Order of two Bloch levels at k = (0, 1/2, 1) in a rhombohedral lattice with space group R32

A particle in the infinite continuum has H = −∇² + V, with

V = 0.3 C₁ − 0.2 C₂ + 0.1 C₃
C₁ = cos 3z
C₂ = cos(x + z) + cos(y − z) + cos(x − y − z)
C₃ = sin(2x − y) − sin(x − 2y) − sin(x + y)

The coordinates are the phases bᵢ·r of the conventional cell's reciprocal basis, so ∇² = ∂x² + ∂x∂y + ∂y² + 0.1∂z², with energies in units of ħ²b₁²/2m. Reciprocal vectors G = (h, j, l) have integer entries with j + l − h divisible by 3, and |G|² = h² + hj + j² + 0.1l².

At Bloch vector k = (0, 1/2, 1), sector A is odd under (x, y, z) → (x − y, −y, −z). Sector B is even under (x − y, −y, −z). Bound their lowest levels, E_A and E_B, and Δ = E_B − E_A.

Bounds are rounded outwards (lower ones down, upper ones up). Percentages and bounds on Δ come from the printed numbers.

Term by term V ≥ −(0.3×1 + 0.2×3 + 0.1×3) = −1.2, and subdividing the cell proves V ≥ v = −0.646.

Sector A has symmetrized waves of kinetic energy 0.35, 0.65, 1.65, …, of which 15 are needed.

function | kinetic energy t | mean square
f₁ = sin(y/2 + z) | 0.35 | 1/2
f₂ = sin(y/2 − 2z) | 0.65 | 1/2
f₃ = cos(x − y/2) sin 3z | 1.65 | 1/4
f₄ = cos(x − 3y/2 + z) − cos(x + y/2 − z) | 1.85 | 1
f₅ = sin(x − 3y/2 + z) − sin(x + y/2 − z) | 1.85 | 1
f₆ = sin(y/2 + 4z) | 1.85 | 1/2
f₇ = cos(x − 3y/2 − 2z) − cos(x + y/2 + 2z) | 2.15 | 1
f₈ = sin(x − 3y/2 − 2z) − sin(x + y/2 + 2z) | 2.15 | 1
f₉ = sin(3y/2) | 2.25 | 1/2
f₁₀ = sin(y/2 − 5z) | 2.75 | 1/2
f₁₁ = sin(3y/2 − 3z) | 3.15 | 1/2
f₁₂ = cos(2x − 3y/2 − z) − cos(2x − y/2 + z) | 3.35 | 1
f₁₃ = cos(2x − 3y/2 + 2z) − cos(2x − y/2 − 2z) | 3.65 | 1
f₁₄ = cos(x − 5y/2 − z) − cos(x + 3y/2 + z) | 4.85 | 1
f₁₅ = cos(x − 5y/2 + 2z) − cos(x + 3y/2 − 2z) | 5.15 | 1

C₁f₁ = (1/2) f₂ + (1/2) f₆
C₂f₁ = −(1/2) f₂ − (1/2) f₈ + (1/2) f₉
C₃f₁ = (1/2) f₄ + (1/2) f₁₂ − (1/2) f₁₄
Vf₁ = 0.25 f₂ + 0.05 f₄ + 0.15 f₆ + 0.1 f₈ − 0.1 f₉ + 0.05 f₁₂ − 0.05 f₁₄
C₁f₂ = (1/2) f₁ + (1/2) f₁₀
C₂f₂ = −(1/2) f₁ − f₃ − (1/2) f₅ + (1/2) f₁₁
C₃f₂ = (1/2) f₇ + (1/2) f₁₃ − (1/2) f₁₅
Vf₂ = 0.25 f₁ + 0.2 f₃ + 0.1 f₅ + 0.05 f₇ + 0.15 f₁₀ − 0.1 f₁₁ + 0.05 f₁₃ − 0.05 f₁₅

So f₁ has energy θ = 0.35, and squared couplings (after normalization) w₂ = 0.25² = 0.0625, w₄ = 0.05²×2 = 0.005, w₆ = 0.15² = 0.0225, w₈ = 0.1²×2 = 0.02, w₉ = 0.1² = 0.01, w₁₂ = 0.05²×2 = 0.005 and w₁₄ = 0.05²×2 = 0.005. Orthogonal to f₁ and f₂, H ≥ t + v ≥ 1.65 − 0.646 = 1.004. So E = 0.153 is a lower bound if the Schur complement of H − E on f₁ and f₂ is nonnegative. Each other function lowers that by at most the product of its couplings over t + v − E, which leaves 1/2 × [[a, b], [b, c]], with
a = 0.197 − 0.0275/1.051 − 0.02/1.351 − 0.01/1.451 − 0.005/2.551 − 0.005/4.051 ≥ 0.1459
c = 0.497 − 0.02/0.851 − 0.02/1.051 − 0.005/1.351 − 0.0225/1.951 − 0.01/2.351 − 0.005/2.851 − 0.005/4.351 ≥ 0.432
b = 0.25
As a > 0 and ac ≥ b², E_A ≥ 0.153. From above, f₁ + u f₂ has energy (0.35 + 0.5 u + 0.65 u²)/(1 + u²), and u = −0.57 gives E_A ≤ 0.209.

Sector B starts at t = 0.35, 0.65, 0.75, …, of which 15 are needed.

function | t | mean square
g₁ = cos(y/2 + z) | 0.35 | 1/2
g₂ = cos(y/2 − 2z) | 0.65 | 1/2
g₃ = cos(x − y/2) | 0.75 | 1/2
g₄ = sin(x − y/2) | 0.75 | 1/2
g₅ = cos(x − y/2) cos 3z | 1.65 | 1/4
g₆ = cos(x − 3y/2 + z) + cos(x + y/2 − z) | 1.85 | 1
g₇ = sin(x − 3y/2 + z) + sin(x + y/2 − z) | 1.85 | 1
g₈ = cos(y/2 + 4z) | 1.85 | 1/2
g₉ = cos(x − 3y/2 − 2z) + cos(x + y/2 + 2z) | 2.15 | 1
g₁₀ = cos(3y/2) | 2.25 | 1/2
g₁₁ = cos(2x − 3y/2 − z) + cos(2x − y/2 + z) | 3.35 | 1
g₁₂ = sin(2x − 3y/2 − z) + sin(2x − y/2 + z) | 3.35 | 1
g₁₃ = sin(x − 5y/2 − z) + sin(x + 3y/2 + z) | 4.85 | 1
g₁₄ = sin(2x − 5y/2) + sin(2x + y/2) | 5.25 | 1
g₁₅ = sin(3x − 3y/2) | 6.75 | 1/2

C₁g₁ = (1/2) g₂ + (1/2) g₈
C₂g₁ = (1/2) g₂ + g₃ + (1/2) g₉ + (1/2) g₁₀
C₃g₁ = −(1/2) g₇ + (1/2) g₁₂ − (1/2) g₁₃
Vg₁ = 0.05 g₂ − 0.2 g₃ − 0.05 g₇ + 0.15 g₈ − 0.1 g₉ − 0.1 g₁₀ + 0.05 g₁₂ − 0.05 g₁₃
C₁g₃ = g₅
C₂g₃ = g₁ + (1/2) g₆ + (1/2) g₁₁
C₃g₃ = (1/2) g₄ − (1/2) g₁₄ + (1/2) g₁₅
Vg₃ = −0.2 g₁ + 0.05 g₄ + 0.3 g₅ − 0.1 g₆ − 0.1 g₁₁ − 0.05 g₁₄ + 0.05 g₁₅

Here θ = 0.35, and w₂ = 0.05² = 0.0025, w₃ = 0.2² = 0.04, w₇ = 0.05²×2 = 0.005, w₈ = 0.15² = 0.0225, w₉ = 0.1²×2 = 0.02, w₁₀ = 0.1² = 0.01, w₁₂ = 0.05²×2 = 0.005 and w₁₃ = 0.05²×2 = 0.005. Keeping g₁ and g₃, with E = −0.006 below 0.65 − 0.646:
a = 0.356 − 0.0025/0.01 − 0.0275/1.21 − 0.02/1.51 − 0.01/1.61 − 0.005/2.71 − 0.005/4.21 ≥ 0.0607
c = 0.756 − 0.0025/0.11 − 0.045/1.01 − 0.02/1.21 − 0.02/2.71 − 0.005/4.61 − 0.0025/6.11 ≥ 0.6633
b = −0.2
As a > 0 and ac ≥ b², E_B ≥ −0.006. From above, g₁ + u g₃ has energy (0.35 − 0.4 u + 0.75 u²)/(1 + u²), and u = 0.41 gives E_B ≤ 0.268.

So far −0.215 ≤ Δ ≤ 0.115, which leaves the order open. Now let P project on a sector's n functions of least kinetic energy, listed above or not. Ritz's upper bound ignores the rest. Schur's lower bound keeps the couplings to them, but lowers V to −0.646 among them. Aronszajn's lowers W = V + 0.646 ≥ 0 to WP(PWP)⁻¹PW, and also bounds the second level, which Temple's inequality needs.

sector | n | Ritz (upper) | Schur | Aronszajn | Temple | (upper − best lower)/splitting | time
A | 1 | 0.35 | −0.14 | −0.06 | −1.14 | 818% | 4 ms
A | 4 | 0.206 | 0.156 | 0.161 | 0.070 | 90% | 4 ms
A | 9 | 0.182 | 0.168 | 0.169 | 0.133 | 26% | 5 ms
A | 21 | 0.1730 | 0.1714 | 0.1714 | 0.1617 | 3.2% | 7 ms
A | 47 | 0.171591 | 0.171572 | 0.171572 | 0.171341 | 0.038% | 12 ms
A | 109 | 0.17157364 | 0.17157352 | 0.17157352 | 0.17157114 | 0.00024% | 34 ms
B | 1 | 0.35 | −0.04 | −0.01 | no bound | 718% | 5 ms
B | 4 | 0.261 | 0.201 | 0.208 | 0.028 | 106% | 5 ms
B | 9 | 0.238 | 0.215 | 0.216 | 0.135 | 44% | 5 ms
B | 21 | 0.2231 | 0.2215 | 0.2215 | 0.2060 | 3.2% | 6 ms
B | 49 | 0.221807 | 0.221707 | 0.221708 | 0.220179 | 0.20% | 13 ms
B | 113 | 0.22171574 | 0.22171564 | 0.22171564 | 0.22171259 | 0.00020% | 39 ms

Hence 0.05014200 ≤ Δ ≤ 0.05014222, and A is lower. Among all the levels at this k (uncertified), E_A is band 1 and E_B is band 2.

First-order perturbation theory gives Δ = 0, missing the splitting. Second order gives 0.35 − 0.0625/0.3 − 0.0275/1.5 − 0.02/1.8 − 0.01/1.9 − 0.005/3 − 0.005/4.5 ≈ 0.1042 for A, which is provably too low, by about 134% of |Δ|. For B it gives 0.35 − 0.0025/0.3 − 0.04/0.4 − 0.0275/1.5 − 0.02/1.8 − 0.01/1.9 − 0.005/3 − 0.005/4.5 ≈ 0.2042, which is provably too low, by about 35% of |Δ|.

Against E_A ≈ 0.17157, at n = 9 the Ritz value, 0.18107, is 0.00950 too high and the Schur bound, 0.16897, is 0.00260 too low. The omitted part of the state has mean kinetic energy 2.8 and mean potential −0.13 (uncertified), where the bound assumes −0.646. Giving every omitted function the least of their kinetic energies, 2.25, makes the Schur bound 0.16297, which multiplies its error by 3.3. Using the floor −1.2 instead makes the Schur bound 0.16380, which multiplies its error by 3.0.